Barta bounds for the odd (1,0) level of charges 2 and −1 in a plane at R = 6

An electron in ℝ² has H = −½Δ − 2/r_A + 1/r_B in atomic units, with A and B fixed 6 apart. With ξ = (r_A+r_B)/6 and η = (r_B−r_A)/6, the odd (1,0) state is y f(ξ)g(η), y being the coordinate across the axis, where f has one node and g has no node. We enclose its energy E without any integral.

Bounds are rounded outwards (lower ones down, upper ones up). Gaps come from the printed bounds.

For E = −(1/18)p², 2r_Ar_B(H−E) acts on fg as the sum of
X = −(ξ²−1)∂² − 3ξ∂ + p²(ξ²−1) − 6ξ and Y = −(1−η²)∂² + 3η∂ + p²(1−η²) − 18η.
X's second eigenvalue α and Y's lowest β grow with p and cancel at this level, so α + β ≥ 0 at some p proves E ≥ −(1/18)p². Barta's inequality, applied between the nodes, keeps them within the ranges of Xf/f and Yg/g for trial functions with the right numbers of nodes. These ratios have poles unless Xf and Yg vanish at the nodes.

From below, take p = 1.907, t = (ξ−1)/(ξ+1) in [0,1), and f = (ξ+1)^(0.0732) e^(−1.907ξ)h(t). Then Xf/f has the term (3.814×1.5732 − 6)ξ ≥ 0.0001848, and the rest is −0.3890 − 0.0420t − [t(1−t)²h″ + (1.5 − 9.4816t + 0.3536t²)h′]/h. Put h = (t−0.15993)exp(∫v dt) with v = ℓ + (t−0.15993)(0.007), where ℓ ≈ 0.0326 has the least degree that makes Xf vanish at 0.15993. That makes the rest
8.9430 − 0.0102t + 0.0337t² − 0.0236t³ − 0.0003t⁴ − (5×10⁻⁵)t⁵,
whose turning and end values are 8.9430 at t = 0, 8.9421 at 0.19, 8.9442 at 0.74 and 8.9424 at 1. Adding the ξ term's 0.0001848, α ≥ 8.942.
Put g = exp(∫v dη) with v = 3.6281 − 0.8218η + 0.2159η². Then Yg/g = 3.6366 − 18η − 3.6366η² − (1−η²)(12.3413 − 5.5313η + 2.2420η² − 0.3549η³ + 0.0466η⁴) + 3η(3.6281 − 0.8218η + 0.2159η²)
= −8.7047 − 1.5844η + 3.9973η² − 4.5288η³ + 2.1954η⁴ − 0.3549η⁵ + 0.0466η⁶,
whose turning and end values are 4.0026 at η = −1, −8.9370 at 0.46, −8.9351 at 0.65, −8.9387 at 0.89 and −8.9334 at 1. So β ≥ −8.939, α + β ≥ 0.003, and E ≥ −(1/18)(1.907)² ≥ −0.20204. Here and below, coefficients are shown rounded, but each step and value uses the exact ones.

From above, take p = 1.88, and f = (ξ+1)^(0.09) e^(−1.88ξ)h(t). Then Xf/f has the term (3.76×1.59 − 6)ξ ≤ −0.0216, and the rest is −0.473 − 0.053t − [t(1−t)²h″ + (1.5 − 9.34t + 0.32t²)h′]/h. Put h = (t−0.162)exp(∫v dt) with v = ℓ + (t−0.162)(0.01), where ℓ ≈ 0.021 has the least degree that makes Xf vanish at 0.162. That makes the rest
8.757 − 0.166t + 0.107t² − 0.033t³ − 0.0002t⁴ − 0.0001t⁵,
which runs from 8.757 at t = 0 to 8.665 at 1. Adding the ξ term's −0.0216, α ≤ 8.74.
Put g = exp(∫v dη) with v = 4.64 − 2.94η + 1.36η². Then Yg/g = 3.534 − 18η − 3.534η² − (1−η²)(18.590 − 24.563η + 21.264η² − 7.997η³ + 1.850η⁴) + 3η(4.64 − 2.94η + 1.36η²)
= −15.055 + 20.483η − 15.029η² − 12.486η³ + 19.415η⁴ − 7.997η⁵ + 1.850η⁶,
whose turning and end values are −8.820 at η = −1, −26.851 at −0.62, −8.829 at 0.70, −8.898 at 0.90 and −8.820 at 1. So β ≤ −8.82, α + β ≤ −0.08, and E ≤ −(1/18)(1.88)² ≤ −0.1963.

At p = 1.907, α's floor 8.942 becomes 5.54 with the node 0.15993 at 0.14993, 7.79 with the node 0.15993 at 0.16993 and 8.897 without the coefficient 0.007. At p = 1.907, β's floor −8.939 becomes −19.82 without the coefficient 3.6281, −11.17 without the coefficient −0.8218 and −9.59 without the coefficient 0.2159. Without (ξ+1)^(0.0732), Xf/f would fall like −0.279ξ and give no bound.

Tuning p, the nodes and the polynomials in the two exponents, of the listed degrees in t and η, gives these bounds on E. It starts from a fit to the finite-difference results below. The slack is how far the floors lie under α and β at the true p.
degrees | lower | upper | gap/(−E) | slack under α, β | time
1, 0 | −0.489 | none | – | 0.01, 9 | 70 ms
1, 1 | −0.206 | −0.067 | 69% | 0.01, 0.2 | 60 ms
2, 2 | −0.203 | −0.184 | 9.4% | 0.0005, 0.03 | 70 ms
2, 3 | −0.2020 | −0.1990 | 1.5% | 0.0005, 0.004 | 70 ms
3, 4 | −0.20190 | −0.20147 | 0.21% | 2×10⁻⁵, 0.0009 | 0.1 s
4, 6 | −0.201878 | −0.201847 | 0.015% | <10⁻⁶, 0.0003 | 0.1 s
5, 8 | −0.2018743 | −0.2018703 | 0.0020% | <10⁻⁶, 0.0001 | 0.1 s

Finite differences, uncertified, give E ≈ −0.201872 and α = −β ≈ 8.936, with f vanishing at t ≈ 0.160. At degree 3, the best Yg/g touches its floor at 0.46 (weight 0.23) and 0.87 (weight 0.77), the weights being the Lagrange multipliers of the search for the highest floor. As a distribution these have ⟨η⟩ = 0.78 and ⟨η²⟩ = 0.63, against the true 0.78 and 0.63.